Beyond T2 with three-electron density matrices: silacyclopropenylidene (C₂H₂Si), (8e, 8o)

The model geometry is planar C2v, with these bond lengths in Å: C1–C2 1.35; each Si–C 1.83; C1–H1, C2–H2 1.09. Angle: H1–C1–C2 136°. H is the Coulomb Hamiltonian of 8 electrons in the 8 natural orbitals of a ¹A₁ CASSCF/cc-pVDZ solution, with 10 inner orbitals (6 a₁, 1 b₁, 3 b₂) kept full. This finite model is defined by its integrals in double precision, and its lower bounds say nothing about the continuum.

Orbitals (C2v labels; main atomic weights):
1 (a₁): σ(Si–C); C 2p 51%, Si 3s 34%
2 (b₂): mixed; C 2p 41%, Si 3p 39%
3 (b₁): π(C–C, Si–C); C 2p 85%, Si 3p 14%
4 (a₁): on Si; Si 3s 48%, Si 3p 40%
5 (b₁): π*(Si–C); Si 3p 81%, C 2p 12%
6 (a₂): π*(C1–C2); C 2p 99%
7 (b₂): σ*(Si–C); Si 3p 58%, C 2p 30%
8 (a₁): σ*(Si–C); Si 3p 44%, C 2s 19%, Si 3s 14%, non-valence 10%

The determinant Φ with occupations |22220000⟩ lies at −365.7474 hartree. E is H's lowest singlet eigenvalue, in millihartree (mEh) from there, and −E will be called the correlation energy. How much of the gap that the two-electron conditions leave do the four three-electron conditions close, and which of them matter?

Energy bounds are rounded outwards (lower ones down, upper ones up). The gaps and percentages that follow come from the printed numbers, except the last sentence's shares, which are rounded to add up to 100%.

⟨H⟩ is linear in the one- and two-electron density matrices (the moments), so its minimum under conditions that every state obeys is a lower bound, here certified in interval arithmetic. The minimizing moments are called the optimum. With annihilators a, occupations n = a†a and their total N, ⟨B†B⟩ ≥ 0 for any linear combination B of monomials aa (D), a†a† (Q) or a†a (G). For aaa (T1) or a†aa (T2), the three-electron terms cancel in ⟨B†B + BB†⟩ ≥ 0. The moments are spin-invariant, and obey the sum rules ⟨X(N − 8)⟩ = ⟨XS_z⟩ = 0 for X = 1 or a†a.

Full CI (468 ¹A₁ functions) gives a state Ψ with the leading weights |22220000⟩ 0.912, |22202000⟩ 0.020, |22020200⟩ 0.018, |20220020⟩ 0.0065, |11220011⟩ 0.0056, |22110110⟩ 0.0052. Ψ proves E ≤ −89.4577 and is numerically exact, so a lower bound's gap to that is its own slack. With two-electron moments alone:
conditions | E ≥ | gap | gap over −E | seconds
DQG | −111.8 | 22.3423 | 25% | 0.2
DQG+T1 | −95.74 | 6.2823 | 7.0% | 0.4
DQG+T1+T2 | −90.347 | 0.8893 | 0.99% | 2.1

T1 and T2 each ask only that a sum of two squares be positive. With three-electron moments as further unknowns, each square can be held positive alone: ⟨B†B⟩ ≥ 0 for B of type aaa (D3) and a†a†a† (Q3), which add up to T1, and a†aa (E3) and a†a†a (F3), which add up to T2. The sum rules, now also with X = a†a†aa, tie the 56 electron triples to the 28 pairs. The unknowns grow from 319 to 4,361, and the new conditions are matrices of these sizes, by spatial symmetry.
operators | a₁ | a₂ | b₁ | b₂
D3, Q3, spin 1/2 | 43 | 41 | 42 | 42
D3, Q3, spin 3/2 | 11 | 17 | 14 | 14
E3, F3, spin 1/2 | 132 | 124 | 128 | 128
E3, F3, spin 3/2 | 54 | 58 | 56 | 56

Each line below adds some of them to DQG+T1+T2. An eigenvalue is the least value of a condition's mean square over B with coefficients of norm 1, and the last column has those below −10⁻⁵ of the conditions left out, at the optimum found. That optimum is uncertified. Its three-electron moments do not enter ⟨H⟩ and need not be unique, so one violated inequality can sometimes be mended at no cost, even where the whole condition cannot.
added | E ≥ | gap over −E | share of the DQG+T1+T2 gap closed | seconds | eigenvalues
D3 and Q3 | −90.347 | 0.99% | 0% | 47 | E3 −0.0054, F3 −0.0050
E3 | −89.913 | 0.51% | 49% | 59 | D3 −0.00004, Q3 −0.0013, F3 −0.0019
F3 | −89.924 | 0.52% | 48% | 59 | D3 −0.0017, Q3 −0.00004, E3 −0.0021
E3 and F3 | −89.6025 | 0.16% | 84% | 82 | D3 −0.00003, Q3 −0.00003
all four | −89.5994 | 0.16% | 84% | 83 | –

With D3 and Q3, the optimum violates E3, for example on orbitals 1 [σ(Si–C)], 2 [mixed], 4 [on Si], 5 [π*(Si–C)] and 6 [π*(C1–C2)]. Take B₁ = a†₅↓a₄↑a₂↑, B₂ = a†₄↓a₆↑a₄↑ and B₃ = a†₁↓a₆↑a₄↑.
rounded mean of | Ψ | optimum
B₁†B₁ = n₂↑n₄↑(1−n₅↓) = n₂↑n₄↑ − n₂↑n₄↑n₅↓ | 0.94542 | 0.94391
B₂†B₂ = n₄↑(1−n₄↓)n₆↑ | 0.00244 | 0.00239
B₃†B₃ = (1−n₁↓)n₄↑n₆↑ | 0.00153 | 0.00148
B₁†B₂ = −n₄↑a†₂↑a†₄↓a₆↑a₅↓ | −0.01947 | −0.02025
B₁†B₃ = n₄↑a†₁↓a†₂↑a₆↑a₅↓ | −0.00016 | −0.00044
B₂†B₃ = −n₄↑n₆↑a†₁↓a₄↓ | −0.00165 | −0.00185
For B = B₁ + 30B₂ + 34B₃, the last column gives ⟨B†B⟩ = 0.94391 + 900×0.00239 + 1156×0.00148 − 60×0.02025 − 68×0.00044 − 2040×0.00185 = −0.21313, against 0.36502 in Ψ. T2 lets this pass, because the optimum's ⟨BB†⟩ is about 29, which makes up for it. Imposing this 3×3 block alone gains next to nothing.

With E3, the optimum violates F3, for example on orbitals 1 [σ(Si–C)], 2 [mixed] and 3 [π(C–C, Si–C)]. Take B₁ = a†₂↑a†₃↑a₁↓ and B₂ = a†₁↑a†₂↑a₃↓.
rounded mean of | Ψ | optimum
B₁†B₁ = n₁↓(1−n₂↑)(1−n₃↑) = n₁↓ − n₁↓n₂↑ − n₁↓n₃↑ + n₁↓n₂↑n₃↑ | 0.00182 | 0.00173
B₂†B₂ = (1−n₁↑)(1−n₂↑)n₃↓ | 0.00017 | −0.00008
B₁†B₂ = (1−n₂↑)a†₁↑a†₁↓a₃↓a₃↑ | 0.00006 | 0.00078
The last column's −0.00008 for B₂ is already impossible, and the cross term makes it worse. For B = B₁ − 2B₂, ⟨B†B⟩ = 0.00173 − 4×0.00008 − 4×0.00078 = −0.00171, against 0.00226 in Ψ. T2 lets this pass, because the optimum's ⟨BB†⟩ is about 0.099, which makes up for it. Imposing this 2×2 block alone gains next to nothing.

With F3, the optimum violates E3, for example on orbitals 2 [mixed], 3 [π(C–C, Si–C)], 6 [π*(C1–C2)] and 8 [σ*(Si–C)]. Take B₁ = a†₆↓a₃↑a₂↑ and B₂ = a†₆↓a₈↑a₆↑.
rounded mean of | Ψ | optimum
B₁†B₁ = n₂↑n₃↑(1−n₆↓) = n₂↑n₃↑ − n₂↑n₃↑n₆↓ | 0.9468 | 0.9459
B₂†B₂ = n₆↑(1−n₆↓)n₈↑ | 0.0006 | 0.0002
B₁†B₂ = (1−n₆↓)a†₂↑a†₃↑a₈↑a₆↑ | −0.0233 | −0.0233
In the last column the cross term's size exceeds the Cauchy–Schwarz limit √(0.9459×0.0002) = 0.0138. For B = B₁ + 27B₂, ⟨B†B⟩ = 0.9459 + 729×0.0002 − 54×0.0233 = −0.1665, against 0.1260 in Ψ. T2 lets this pass, because the optimum's ⟨BB†⟩ is about 4.8, which makes up for it. Imposing this 2×2 block alone gives E ≥ −89.922, closing 0.4% of the gap of that rung.

The optima can be compared with Ψ. In this selection, n with no arrow counts both spins, and S is an orbital's spin.
rounded mean of | Ψ | all four | DQG+T1+T2 | DQG
n₁ | 1.980 | 1.980 | 1.979 | 1.970
n₂ | 1.961 | 1.961 | 1.960 | 1.943
n₃ | 1.940 | 1.939 | 1.938 | 1.929
n₄ | 1.936 | 1.936 | 1.935 | 1.916
n₅ | 0.059 | 0.060 | 0.061 | 0.081
n₆ | 0.056 | 0.056 | 0.058 | 0.074
n₇ | 0.044 | 0.044 | 0.046 | 0.057
n₈ | 0.023 | 0.024 | 0.024 | 0.031
a†₅↑a†₅↓a₄↓a₄↑ | −0.142 | −0.142 | −0.143 | −0.154
a†₆↑a†₆↓a₃↓a₃↑ | −0.134 | −0.134 | −0.134 | −0.143
a†₇↑a†₇↓a₂↓a₂↑ | −0.082 | −0.082 | −0.083 | −0.104
S₃·S₆ | −0.008 | −0.008 | −0.008 | −0.008
S₇·S₈ | −0.006 | −0.006 | −0.006 | −0.005

So −89.5994 ≤ E ≤ −89.4577. The three-electron conditions divide the gap by about 0.8893/0.1417 = 6.3, for 40 times the run time. What is left is the sum of the certificate's squares in Ψ. In the one found, before rounding, E3 holds 52%, F3 holds 42%, Q3 holds 4% and the others 2%.